Ground-state phase diagram of the 4-state Potts model on the two-sublattice honeycomb lattice

The infinite two-sublattice honeycomb lattice consists of the integer points (x, y) with x − y ≡ 1 (type A) or 2 (type B) mod 3, with metric R² = x² + xy + y². Each site has one of 4 colours s, and H = Σ J δ(sᵢ, sⱼ), counting each pair once, with couplings labelled by symmetry class.

class | R² | example | pairs per site
1 | 1 | (1,0) to (0,1), A–B | 3/2
2 | 3 | (1,0) to (0,2), A–A | 3/2
2′ | 3 | (2,0) to (0,1), B–B | 3/2

Bound the ground-state energy per site, E₀, for all real J₁, J₂ and J₂′.

With spatial averages P = ⟨δ(sᵢ, sⱼ)⟩, the energy per site is E = (3/2)J₁P₁ + (3/2)J₂P₂ + (3/2)J₂′P₂′. An inequality that holds in every state of a small cluster can be averaged over all the cluster's symmetry images. That makes it a linear constraint on these moments in any configuration, periodic or not. Below, a, b, c, … are the values on a cluster's sites, in order, and brackets give the classes of their pairs.

On the triangle a (1,0), b (2,0), c (0,1) [ab, ac in class 1; bc in 2′], weights −1, 1, 1 give ⟨Σ N²⟩ = 3 − 4P₁ + 2P₂′ ≥ 1, or L₁ = 1 − 2P₁ + P₂′ ≥ 0. Here N is the total weight of the sites of one colour, and 4 integers with a given sum have the least Σ N² when as equal as possible.
On the triangle a (1,0), b (0,1), c (0,2) [ab, bc in 1; ac in 2], weights 1, −1, 1 give ⟨Σ N²⟩ = 3 − 4P₁ + 2P₂ ≥ 1, or L₂ = 1 − 2P₁ + P₂ ≥ 0.
On the centred triangle a (1,−1), b (1,0), c (2,0), d (0,1) [ab, bc, bd in 1; ac, ad, cd in 2′], weights 1, −1, 1, 1 give ⟨Σ N²⟩ = 4 − 6P₁ + 6P₂′ ≥ 1+1, or L₃ = 1 − 3P₁ + 3P₂′ ≥ 0.
On the centred triangle a (1,0), b (−1,1), c (0,1), d (0,2) [ac, bc, cd in 1; ab, ad, bd in 2], weights 1, 1, −1, 1 give ⟨Σ N²⟩ = 4 − 6P₁ + 6P₂ ≥ 1+1, or L₄ = 1 − 3P₁ + 3P₂ ≥ 0.

These, with the obvious P₁ ≥ 0, P₂ ≥ 0, 1 − P₂ ≥ 0, P₂′ ≥ 0 and 1 − P₂′ ≥ 0, enclose a polytope with 11 vertices. As E is linear, its least value at a vertex bounds E₀ from below.

vertex | k with Lₖ = 0 | P₁ | P₂ | P₂′ | E
I | 1, 2 | 1 | 1 | 1 | (3J₁ + 3J₂ + 3J₂′)/2
II | – | 0 | 1 | 1 | (3J₂ + 3J₂′)/2
III | 1, 2, 3, 4 | 2/3 | 1/3 | 1/3 | (2J₁ + J₂ + J₂′)/2
IV | 1, 3 | 2/3 | 1 | 1/3 | (2J₁ + 3J₂ + J₂′)/2
V | 2, 4 | 2/3 | 1/3 | 1 | (2J₁ + J₂ + 3J₂′)/2
VI | 3 | 1/3 | 1 | 0 | (J₁ + 3J₂)/2
VII | 4 | 1/3 | 0 | 1 | (J₁ + 3J₂′)/2
VIII | 3, 4 | 1/3 | 0 | 0 | J₁/2
IX | – | 0 | 1 | 0 | 3J₂/2
X | – | 0 | 0 | 1 | 3J₂′/2
XI | – | 0 | 0 | 0 | 0

Periodic structures realize these:
I: colour 1 everywhere.
II: colour 2 on type A and colour 1 on type B.
III: colour 1 where x − y ≡ 1, 2 mod 6; otherwise colour 2 (4-site cell).
IV: colour 1 at (0,1); otherwise colour 2, with periods (3,0), (0,3) (6-site √3×√3 cell).
V: colour 1 at (1,0); otherwise colour 2, with periods (3,0), (0,3) (6-site √3×√3 cell).
VI: colour 1 at (0,1); colour 2 at (1,2); otherwise colour 3, with periods (3,0), (0,3) (6-site √3×√3 cell).
VII: colour 1 at (1,0); colour 2 at (0,2); otherwise colour 3, with periods (3,0), (0,3) (6-site √3×√3 cell).
VIII: colour 1 at (1,0), (0,1); colour 2 at (2,0), (2,1); otherwise colour 3, with periods (3,0), (0,3) (6-site √3×√3 cell).
IX: colour 1 at (0,1); colour 2 at (2,0); colour 3 at (1,2); otherwise colour 4, with periods (3,0), (0,3) (6-site √3×√3 cell).
X: colour 1 at (1,0); colour 2 at (0,2); colour 3 at (2,1); otherwise colour 4, with periods (3,0), (0,3) (6-site √3×√3 cell).
XI: colour 1 at (1,0), (1,2); colour 2 at (3,1), (1,3); colour 3 at (0,1), (2,1); otherwise colour 4, with periods (2,2), (−2,4) (8-site 2×2 cell).

As all 11 are realized, the bound is always exact. A realized vertex is a ground state wherever no adjacent vertex (in brackets) is lower, for example:
V: J₁ + 2J₂ ≥ 0 (I), J₂′ ≤ 0 (III), J₁ + J₂ ≤ 0 (VII).
VI: J₁ + J₂′ ≥ 0 (IV), J₂ ≤ 0 (VIII), J₁ ≤ 0 (IX).
VII: J₁ + J₂ ≥ 0 (V), J₂′ ≤ 0 (VIII), J₁ ≤ 0 (X).
VIII: J₁ + J₂ + J₂′ ≥ 0 (III), J₂ ≥ 0 (VI), J₂′ ≥ 0 (VII), J₁ ≤ 0 (XI).
IX: J₂′ ≥ 0 (II), J₁ ≥ 0 (VI), J₂ ≤ 0 (XI).
X: J₂ ≥ 0 (II), J₁ ≥ 0 (VII), J₂′ ≤ 0 (XI).
XI: J₁ ≥ 0 (VIII), J₂ ≥ 0 (IX), J₂′ ≥ 0 (X).

The last table starts from the box in which each moment has its own range, and admits the Lₖ by cluster size. It counts the region's vertices and those that a structure realizes. The searches whose results were kept took under 0.01 s, with candidate clusters and inequalities already listed.

inequalities | vertices | realized | relative volume
none | 8 | 5 | 1.62
up to 3 sites | 8 | 5 | 1.08
up to 4 sites | 11 | 11 | 1.00